12 repelling beads joined by 18 springs

Classical beads a to l move in three dimensions. Each of the springs ab, ad, af, ai, bc, be, cd, cf, ck, de, ef, eg, gh, gl, hi, ij, jk, kl has the energy r²/2, and each of the 66 pairs of beads adds 1/r, r being their distance. Springs can cross. Enclose the lowest energy E₀.

Bounds are rounded outwards (lower ones down, upper ones up), the best c down, and energies in other dimensions up. Unless stated otherwise, gaps come from the printed bounds.

For any w > 0, 1/r ≥ m(w) − wr²/2 with m = (3/2)w^(1/3), and equality at w = 1/r³. Giving each pair a weight w leaves Σ m(w) plus a quadratic form in the positions, with the matrix Ω = L − L(w), where L is the springs' graph Laplacian and L(w) that of the weights. So Ω ⪰ 0 proves E₀ ≥ Σ m(w).

Equal weights. The degrees are 4, 3, 4, 3, 4, 3, 3, 2, 3, 2, 3, 2, and det(λ − L) = λ(λ − 3)⁴(λ² − 6λ + 6)²(λ³ − 12λ² + 39λ − 24). Its lowest nonzero root, 0.7985, must cover the eigenvalue 12w of L(w), so w = 0.06654 (rounded down) and E₀ ≥ 40.11.

Paths. There are 18, 27, 18, 3 pairs at graph distances D = 1, 2, 3, 4. Try w = c/D³. By Cauchy–Schwarz a pair's r² is at most D times the sum of r² along a shortest path, so it loads each spring there by c/D², shared equally among such paths. The loads, divided by c, are
ai ck eg: 1 + 5/4 + 5/9 + 1/16 = 2.8681
gh gl hi ij jk kl: 1 + 3/4 + (7/2)/9 + (3/4)/16 = 2.1858
ab ad af bc be cd cf de ef: 1 + (7/3)/4 + 2/9 + (1/2)/16 = 1.8368
Loads up to 1 keep Ω ⪰ 0, so c ≈ 0.3487. The unrounded c gives m ≈ 1.0558, 0.5279, 0.3519, 0.2639 and E₀ ≥ 40.38. Testing Ω directly allows c = 0.496, for 45.41.

Free weights. E is convex in the Gram matrix of the beads, so its minimum in 11 dimensions is easy to find, and its unrounded distances give the best w, here rounded down.
pairs | D | r | w | m | r in 3D
ab ad af bc be cd cf de ef | 1 | 1.260 | 0.499 | 1.1898 | 1.03–1.70
ai ck eg | 1 | 1.654 | 0.221 | 0.9069 | 1.65
gh gl hi ij jk kl | 1 | 1.375 | 0.384 | 1.0903 | 1.36
ac ae ce | 2 | 1.527 | 0.28 | 0.9813 | 1.50
ah aj cj cl eh el | 2 | 2.455 | 0.0675 | 0.6107 | 2.45
bd bf df | 2 | 1.355 | 0.401 | 1.1061 | 1.22
bg bi bk dg di dk fg fi fk | 2 | 2.525 | 0.0621 | 0.5940 | 2.50–2.97
gi gk ik | 2 | 2.125 | 0.104 | 0.7054 | 2.10
hj hl jl | 2 | 2.225 | 0.0908 | 0.6742 | 2.21
ag ak cg ci ei ek | 3 | 2.445 | 0.0683 | 0.6131 | 2.42
bh bj bl dh dj dl fh fj fl | 3 | 3.022 | 0.0362 | 0.4962 | 2.89–3.32
gj hk il | 3 | 2.572 | 0.0587 | 0.5830 | 2.55
al ch ej | 4 | 3.070 | 0.0345 | 0.4883 | 3.05
Ω has the diagonal 1.416, 0.406, 1.416, 0.406, 1.416, 0.406, 1.421, 0.714, 1.421, 0.714, 1.421, 0.714, and exact elimination finds only the positive pivots 1.42, 0.229, 0.655, 0.01, 0.276, 0.007, 0.460, 0.313, 0.007, 0.007, 0.006. So E₀ ≥ 50.74. Weights of 14 digits (0.01 s) give 50.76, and with the best of 150 descents in 3D,
50.76 ≤ E₀ ≤ 51.60.

Relative to the upper bound, the gap is 22% with equal weights, 22% with paths, 12% with the best c and 1.6% with free weights. The relaxed optimum spans 5 dimensions (numerically), with Σx² = 14.2, 5.90, 5.90, 0.918, 0.918 along its principal axes. The trial has Σx² = 15.9, 6.49, 6.49. Of the gap, from unrounded values, 9.9% is the quadratic form Ω, and the tangents lose 90.1%, led by the rows of ab (75.7%), bg (6.0%) and bd (4.4%). The best energies found in 1D (68.61) and in 2D (54.52) obey the same bound.